A moment hierarchy for spins 7/2 on a truncated octahedron

All 24 sites have spin s = 7/2. H = Σ J Sᵢ·Sⱼ over 36 bonds:
J = 1 on the path 1–2–…–24, 1–6, 1–16, 2–15, 3–12, 4–11, 5–8, 7–18, 9–20, 10–21, 13–22, 14–23, 17–24, 19–24
It has 4.7×10²¹ states and 48 site symmetries. Enclose its ground-state energy E₀.

Bounds are rounded outwards (lower ones down, upper ones up). Gaps and percentages come from the printed bounds.

Luttinger–Tisza. The matrix J has det(x − J) = (x + 3)(x + 1)³(x − 1)³(x − 3)(x² − 3)²(x² + 2x − 1)³(x² − 2x − 1)³. Its lowest eigenvalue is −3, so J + μ ⪰ 0 for μ = 3. Then H + ½Σ μSᵢ² is a sum of squares, and E₀ ≥ −½Σ μ s(s+1) = −½(24×3×15.75) ≥ −567.00. With s² instead, unentangled states have ⟨H⟩ ≥ −441.00.

Or split H into solvable pieces and their symmetry images, and add up the minima. S(A) sums the spins on the sites A:
  0.5 S₁·S(2,6,16) ≥ −0.5×(7/2)×(21/2 + 1) = −20.125 [24 images]
Pairs in several pieces get their full J: 2×0.5 = 1 on 1–2, 1–6 (and pairs equivalent by symmetry). So E₀ ≥ −24×20.125 = −483. Luttinger–Tisza's optimum would make 0.5 S₁·S(2,6,16) ≈ −23.6, below its minimum.

Matrix-product states of spin 0 keeping 10, 30, 100 and 300 multiplets (220 s) certify E₀ ≤ −461.68, −468.12, −470.20 and −470.61. From below, minimize ⟨H⟩ over moments that obey ⟨O†O⟩ ≥ 0 for O in a growing span of operators, and two commutator conditions that any ground state meets. Quadratics are Sᵢ·Sⱼ, Sᵢ×Sⱼ and the symmetric traceless tensors SᵢᵃSⱼᵇ (also with i = j). Gaps are relative to the best trial energy, −470.61:
  the identity and the 24 spins, which is Luttinger–Tisza with the best μ (12 moments, <0.1 s): E₀ ≥ −567.00, gap 20%
  + quadratics on the 36 bonds (103 moments, 0.2 s): E₀ ≥ −472.60, gap 0.42%
  + quadratics on 96 pairs within distance 2 (359 moments, 0.4 s): E₀ ≥ −471.87, gap 0.27%
  + quadratics on all 276 pairs (929 moments, 6 s): E₀ ≥ −471.13, gap 0.11%
  + ⟨[H, Sᵢ·Sⱼ×Sₖ]⟩ = 0 (929 moments, 9 s): no gain at this precision
  + ⟨[O†, [H, O]]⟩ ≥ 0 (929 moments, 19 s): E₀ ≥ −471.05, gap 0.093%
  + Sᵢ(Sⱼ·Sₖ) and Sᵢ·Sⱼ×Sₖ on connected sites (2016 moments, 28 s): E₀ ≥ −470.73, gap 0.025%
So −19.614 ≤ E₀/24 ≤ −19.608. Entanglement gains at least −441 + 470.61 = 29.61, and the enclosure's width, 0.12, is 0.41% of that.

The quadratics gain 95.87 in reaching −471.13. That bound falls to −477.60 (7% of the gain lost) without Sᵢ·Sⱼ, falls to −542.60 (75% of the gain lost) without Sᵢ×Sⱼ and barely changes without the tensors.

Uncertified mean ⟨Sᵢ·Sⱼ⟩ in the last relaxation (trial state in brackets), for 216 of the 276 pairs:
  distance 1: −13.12 (−13.12) on 24 pairs like 1–2, −12.99 (−12.97) on 12 pairs like 1–6
  distance 2: 11.61 (11.61) on 48 pairs like 1–3, 11.96 (11.97) on 12 pairs like 1–15
  distance 3: −11.47 (−11.48) on 24 pairs like 1–4, −11.45 (−11.47) on 24 pairs like 1–8, −11.34 (−11.35) on 24 pairs like 1–12
  distance 4: 11.14 (11.16) on 12 pairs like 1–9
  distance 5: −11.13 (−11.16) on 24 pairs like 1–10
  distance 6: 11.06 (11.09) on 12 pairs like 1–21
The pieces' gap of 2.6% arises as the trial state's unrounded correlations give 0.5 S₁·S(2,6,16) ≈ −19.61 against −20.125.

With ⟨H⟩ at most the trial energy, quadratics and commutators certify that in any ground state ⟨Sᵢ·Sⱼ⟩, averaged over the 12 pairs like 1–6, is in [−13.06, −12.89], below the unentangled limit −12.25. Likewise S(S+1) ≤ 3.5, so the total spin is at most 1. As no loop is frustrated, Lieb–Mattis does better, and gives exactly 0.